Weighted cluster bounds for the ionic t–V model on the sawtooth chain at n = 1/2

Spinless fermions move on an infinite one-dimensional lattice with sites A and B in each cell. Each cell's bonds, with the far end's cell offset in brackets, are of two types:
  α (base): A–A(1), with t = 1, V = −1
  β (teeth): A–B, B–A(1), with t = 0.7, V = −0.7
Coordination numbers are 4 for A, and 2 for B.

  H = Σ_bonds [−t T_ij + V q_i q_j] + Σ_sites ε q_i,

with T_ij = c†_i c_j + h.c. and q_i = n_i − ½. Here ε = −0.5 on A; ε = 0.5 on B. There are n = 1/2 fermions per site, or 1 per cell, and e is the ground-state energy per site. How well do clusters of 2 to 14 sites bound e from below?

Bounds are rounded outwards (lower ones down, upper ones up), and levels are rounded down unless marked “about”; a tiny safety margin can shift even round values. Unless stated otherwise, gaps and percentages come from the printed numbers.

Single bonds. Sharing each site's terms equally among its bonds writes H − μ Σ q_i, with μ = 1, as a sum of two-site operators h.
  α, 1 per cell (1 = A, 2 = A): h = −T_12 − q_1 q_2 − 0.375(q_1 + q_2). With N = 0 to 2 fermions the lowest levels are 0.125, −0.75 and −0.625.
  β, 2 per cell (1 = A, 2 = B): h = −0.7 T_12 − 0.7 q_1 q_2 − 0.375 q_1 − 0.25 q_2. The levels are 0.1375, −0.5278 and −0.4875.
A cell has ⟨Σ q_i⟩ = 0, so e ≥ [−0.75 + 2 × (−0.5278)]/2 = −0.9028.

Upper bounds come from trial states. Uncorrelated sites, filled at random so as to minimize just the on-site terms, have energy −0.2. A Hartree–Fock state with about equal densities on equivalent sites gives e ≤ −0.52707. A matrix-product state of bond dimension 16 gives e ≤ −0.53077. A gap is the distance from a lower bound to −0.53077, relative to the energy −0.2 + 0.53077 = 0.33077 gained over the uncorrelated sites.

Anderson's clusters. Averaging a ground state over the lattice's symmetries keeps its energy and gives equivalent terms equal means. So if a cluster operator h has the same total coefficient, for each type of term, as one cell of H − μ Σ q_i, then 2e = ⟨h⟩, which is at least the lowest level λ of h over all sectors of particle number. Each bound has its own best μ, and a cluster's means refer to a mixture of the lowest states of h with the right density. The table gives the lower bound on e when each total is shared equally, and when the shares are optimized. Sites are named by position, so B1 is site B of cell 1.
row | sites | shape | bonds | largest sector | equal weights | optimized | gap | seconds
(a) | A0 B0 A1 | triangle | 1α 2β | 3 | −0.61236 | −0.61236 | 25% | <0.1
(b) | A0 B0 A1 A2 | triangle, one dangling site | 2α 2β | 6 | −0.64707 | −0.57831 | 14% | <0.1
(c) | A0 B0 A1 B1 | triangle, one dangling site | 1α 3β | 6 | −0.61358 | −0.57429 | 13% | <0.1
(d) | A0 B0 A1 B1 A2 | two triangles | 2α 4β | 10 | −0.57684 | −0.55178 | 6.4% | <0.1
(e) | A0 B0 A1 B1 A2 A3 | two triangles, one dangling site | 3α 4β | 20 | −0.61114 | −0.55153 | 6.3% | 0.1
(f) | A0 B0 A1 B1 A2 B2 | two triangles, one dangling site | 2α 5β | 20 | −0.58021 | −0.54875 | 5.4% | <0.1
(g) | A0 B0 A1 B1 A2 B2 A3 | three triangles | 3α 6β | 35 | −0.55965 | −0.54189 | 3.4% | 0.1
(h) | A0 B0 A1 B1 A2 B2 A3 A4 | three triangles, one dangling site | 4α 6β | 70 | −0.58992 | −0.54189 | 3.4% | 0.3
(i) | A0 B0 A1 B1 A2 B2 A3 B3 | three triangles, one dangling site | 3α 7β | 70 | −0.56539 | −0.54103 | 3.1% | 0.2
(j) | A0 B0 A1 B1 A2 B2 A3 B3 A4 | four triangles | 4α 8β | 126 | −0.55162 | −0.53771 | 2.1% | 0.2
(k) | A0 B0 A1 B1 A2 B2 A3 B3 A4 A5 | four triangles, one dangling site | 5α 8β | 252 | −0.57735 | −0.53771 | 2.1% | 1
(l) | A0 B0 A1 B1 A2 B2 A3 B3 A4 B4 | four triangles, one dangling site | 4α 9β | 252 | −0.55689 | −0.53725 | 2.0% | 1
(m) | A0 B0 A1 B1 A2 B2 A3 B3 A4 B4 A5 A6 | five triangles, one dangling site | 6α 10β | 924 | −0.56935 | −0.53543 | 1.4% | 6
(n) | A0 B0 A1 B1 A2 B2 A3 B3 A4 B4 A5 B5 | five triangles, one dangling site | 5α 11β | 924 | −0.55177 | −0.53514 | 1.3% | 4
(o) | A0 B0 A1 B1 A2 B2 A3 B3 A4 B4 A5 B5 A6 A7 | six triangles, one dangling site | 7α 12β | 3432 | −0.56375 | −0.53407 | 1.0% | 32
(p) | A0 B0 A1 B1 A2 B2 A3 B3 A4 B4 A5 B5 A6 B6 | six triangles, one dangling site | 6α 13β | 3432 | −0.54839 | −0.53389 | 0.94% | 20
With equal weights (b), (c), (e), (f), (h), (i), (k), (l), (m), (n) and (o) each lose to some smaller cluster. Optimized, (g) with 7 sites beats every equal-weight row.

Number the sites as listed, from 1. Row (b) has bonds α 13 34, β 12 23. Its optimized weights, at μ = 0.56, round to
  h = −0.74 T_13 − 0.26 T_34 − 0.55 T_12 − 0.85 T_23 − 0.66 q_1 q_3 − 0.34 q_3 q_4 − 0.4 q_1 q_2 − q_2 q_3 − 0.49 q_1 − 0.63 q_3 + 0.06 q_4 − 0.06 q_2.
With 0, 1, 2, … fermions the lowest levels are about −0.04, −1.158, −1.155, −1.155, −1.160. The proved minimum gives e ≥ −1.16001/2 ≥ −0.58001. A separate certificate, not shown, has less rounded coefficients, and its own minimum over all particle numbers gives −0.57831.

Row (d) has bonds α 13 35, β 12 23 34 45. Its optimized weights, at μ = 0.5, round to
  h = −(T_13 + T_35)/2 − 0.44(T_12 + T_45)/2 − 0.96(T_23 + T_34)/2 − (q_1 q_3 + q_3 q_5)/2 − 0.58(q_1 q_2 + q_4 q_5)/2 − 0.82(q_2 q_3 + q_3 q_4)/2 − 0.43(q_1 + q_5)/2 − 0.57 q_3.
The levels are about −0.10, −0.90, −1.105, −1.103, −1.101, −1.100. The proved minimum gives e ≥ −1.10460/2 = −0.55230. A separate certificate with less rounded coefficients gives −0.55178.

Row (f) has bonds α 13 35, β 12 23 34 45 56. Its optimized weights, at μ = 0.497, round to
  h = −0.412 T_13 − 0.588 T_35 − 0.15 T_12 − 0.358 T_23 − 0.465 T_34 − 0.307 T_45 − 0.12 T_56 − 0.499 q_1 q_3 − 0.501 q_3 q_5 − 0.198 q_1 q_2 − 0.396 q_2 q_3 − 0.397 q_3 q_4 − 0.244 q_4 q_5 − 0.165 q_5 q_6 − 0.124 q_1 − 0.553 q_3 − 0.32 q_5 − 0.004 q_2 − 0.039 q_4 + 0.046 q_6.
The levels are about −0.10, −0.91, −1.098, −1.097, −1.097, −1.098, −1.097. The proved minimum gives e ≥ −1.09777/2 ≥ −0.54889. A separate certificate with less rounded coefficients gives −0.54875.

Row (j) has bonds α 13 35 57 79, β 12 23 34 45 56 67 78 89. In its certificate, at μ = 0.475, h is the sum over rows of the coefficient times the average of the operators.
operators | equal share | mean at equal shares (uncertified) | optimized coefficient, rounded
T_ij on α bonds, total −1:
  T_13, T_79 | 1/2 | 0.44 | −0.313
  T_35, T_57 | 1/2 | 0.39 | −0.687
T_ij on β bonds, total −1.4:
  T_12, T_89 | 1/4 | 0.60 | −0.137
  T_23, T_78 | 1/4 | 0.34 | −0.311
  T_34, T_67 | 1/4 | 0.50 | −0.431
  T_45, T_56 | 1/4 | 0.42 | −0.521
q_i q_j on α bonds, total −1:
  q_1 q_3, q_7 q_9 | 1/2 | −0.02 | −0.348
  q_3 q_5, q_5 q_7 | 1/2 | −0.01 | −0.652
q_i q_j on β bonds, total −1.4:
  q_1 q_2, q_8 q_9 | 1/4 | −0.10 | −0.143
  q_2 q_3, q_7 q_8 | 1/4 | −0.01 | −0.255
  q_3 q_4, q_6 q_7 | 1/4 | −0.04 | −0.489
  q_4 q_5, q_5 q_6 | 1/4 | −0.02 | −0.513
q_i on A, total −0.975:
  q_1, q_9 | 2/5 | 0.14 | −0.12
  q_3, q_7 | 2/5 | 0.08 | −0.502
  q_5 | 1/5 | 0.11 | −0.353
q_i on B, total 0.025:
  q_2, q_8 | 1/2 | −0.20 | −0.014
  q_4, q_6 | 1/2 | −0.02 | 0.039
The levels are about −0.13, −0.66, −0.92, −1.034, −1.075, −1.075, −1.072, −1.033, −1.033, −1.075. The proved minimum gives e ≥ −1.07547/2 ≥ −0.53774. A separate certificate with less rounded coefficients gives −0.53771. Equal weights let ⟨T_12⟩ exceed ⟨T_23⟩ by 0.26, and the optimum brings both to about 0.46.

Reweighting (j) gains 0.01391, or 67% of its gap at equal weights. By the unrounded bounds of separate runs, reweighting only q_i q_j gives 55% of that gain, only T_ij gives 47% and only q_i gives 43%. Reweighting all but q_i q_j gives 92%, all but T_ij gives 82% and all but q_i gives 59%.

The gap 0.00694 of (j) splits among the terms of H by the difference of their uncertified means:
term | coefficient per site | mean in the bound | in the best trial state | part of the gap
T_ij on α bonds | −0.5 | 0.40469 | 0.39356 | 0.0056
T_ij on β bonds | −0.7 | 0.46370 | 0.47868 | −0.0105
q_i q_j on α bonds | −0.5 | −0.01905 | −0.02141 | 0.0012
q_i q_j on β bonds | −0.7 | −0.05172 | −0.06349 | 0.0082
q_i on A | −0.25 | 0.11299 | 0.10812 | 0.0012
q_i on B | 0.25 | −0.11299 | −0.10812 | 0.0012

Result: −0.53389 ≤ e ≤ −0.53077, a gap of 0.94%. The lower bound comes from row (p), by a separate certificate that is not shown. The best mean-field energy found, −0.52707, is too high by 0.00370 to 0.00682.